Lowest level of a nonomino with repulsive and attractive walls

· A B ·
C D E ·
F G H I

In the union of these 9 unit squares, a particle has the energy ∫|∇ψ|² + ∮αψ², so that ∂ψ/∂n + αψ = 0 on the boundary. Here α = −0.5 along the top of AB and the right of I; and α = 2 on every other wall. Bound the lowest eigenvalue λ, in the continuum, and decide its sign. Where is the coarse lower bound's slack?

Bounds are rounded outwards (lower ones down, upper ones up). Gaps come from the printed numbers.

A constant ψ gives λ ≤ (2×11 − 0.5×3)/9 = 41/18. Along a straight run of squares, the energy per unit probability is at least the lowest level of an interval with the same length and end coefficients.

direction | runs | length | α at the ends | level ≥
along x | AB | 2 | 2, 2 | 1.159
along x | CDE | 3 | 2, 2 | 0.631
along x | FGHI | 4 | −0.5, 2 | −0.239
along y | ADG, BEH | 3 | −0.5, 2 | −0.214
along y | CF | 2 | 2, 2 | 1.159
along y | I | 1 | 2, 2 | 2.960

No square's two runs are cheaper than G's, so slicing gives λ ≥ −0.453.

From above, try a piecewise bilinear ψ with these corner values:

 ·  9 19  9  ·
 1  6 12  5  ·
 2  6  7  3  0
 1  2  2  1  1

Summed over A to I, ∫|∇ψ|² = (550 + 624 + 124 + 136 + 264 + 84 + 124 + 120 + 24)/6 = 1025/3 and ∫ψ² = (5032 + 4866 + 568 + 2224 + 1770 + 312 + 712 + 438 + 66)/36 = 3997/9. The integral of ψ² is 409 where α = −0.5 and 466/3 where α = 2. So λ ≤ 8061/7994 ≤ 1.009.

Hersch's method gives each shared edge its own number p, and adds p∫ψ² over that edge to the energy on one side and −p∫ψ² on the other, which changes nothing in total. Each square then separates into intervals with these Robin coefficients at their ends (α at walls), and λ is at least the lowest square's level. The table gives each interval's two coefficients and its ground state, with rounded constants and coordinates measured within the square, and adds up the exact levels, each rounded down.

square | x ends: ground state | y ends: ground state | level ≥
A | (2, 0.03): sin(1.10x + 0.50) | (0.34, −0.5): cosh(0.590y + 0.66) | 1.202 − 0.349 = 0.853
B | (−0.03, 2): sin(1.06(1−x) + 0.49) | (0.48, −0.5): cosh(0.512y + 1.7) | 1.116 − 0.262 = 0.854
C | (2, −1.04): sinh(0.927x + 0.50) | (0.43, 2): sin(1.31(1−y) + 0.58) | −0.860 + 1.712 = 0.852
D | (1.04, 0.07): cos(0.922x − 0.85) | (0.52, −0.34): sin(0.0549y + 0.11) | 0.849 + 0.003 = 0.852
E | (−0.07, 2): sin(1.03(1−x) + 0.47) | (0.54, −0.48): sinh(0.442y + 1.2) | 1.056 − 0.196 = 0.860
F | (2, −0.46): sin(0.637x + 0.31) | (2, −0.43): sin(0.679y + 0.33) | 0.405 + 0.460 = 0.865
G | (0.46, 0.15): cos(0.749x − 0.55) | (2, −0.52): sin(0.541y + 0.26) | 0.560 + 0.292 = 0.852
H | (−0.15, 1.15): cos(0.784x + 0.19) | (2, −0.54): sin(0.504y + 0.25) | 0.613 + 0.254 = 0.867
I | (−1.15, −0.5): cosh(1.45(1−x) − 0.36) | (2, 2): cos(1.72y − 0.86) | −2.092 + 2.960 = 0.868

Hence λ ≥ 0.852, set by C, D and G. Subdividing tightens this. Each row below uses the optimal p on its grid for the lower bound, and Rayleigh–Ritz with piecewise biquadratic functions for the upper one. The best trial state's kinetic energy is 0.763. Graded parts grow as 1:3:5:… from both ends.

parts per side | numbers p | functions | lower | upper | gap/kinetic energy | time
1 | 11 | 51 | 0.855 | 0.873 | 2.4% | 8 ms
2 equal | 58 | 173 | 0.8639 | 0.8701 | 0.81% | 20 ms
4 graded | 260 | 633 | 0.8676 | 0.8694 | 0.24% | 30 ms
8 graded | 1096 | 2417 | 0.86880 | 0.86929 | 0.064% | 0.1 s
16 graded | 4496 | 9441 | 0.86914 | 0.86927 | 0.017% | 0.4 s

The attraction is too weak to pull λ below zero, which the printed certificate is the first to prove.

With undivided squares, the best p makes all 9 levels equal, and their Lagrange multipliers act as probabilities. On the best trial state the 9 inequalities have a total slack of 0.86927 − 0.855 ≈ 0.014. The shares, uncertified, are:

square | multiplier | trial probability | slack
A | 31.1% | 31.2% | 2.9%
B | 30.2% | 30.3% | 0.2%
D | 13.9% | 13.8% | 36.0%
E | 11.3% | 11.5% | 0.5%
G | 4.5% | 4.6% | 2.0%
H | 3.3% | 3.4% | 7.9%
C | 3.0% | 2.9% | 38.1%
F | 1.9% | 1.6% | 1.4%
I | 0.8% | 0.7% | 11.0%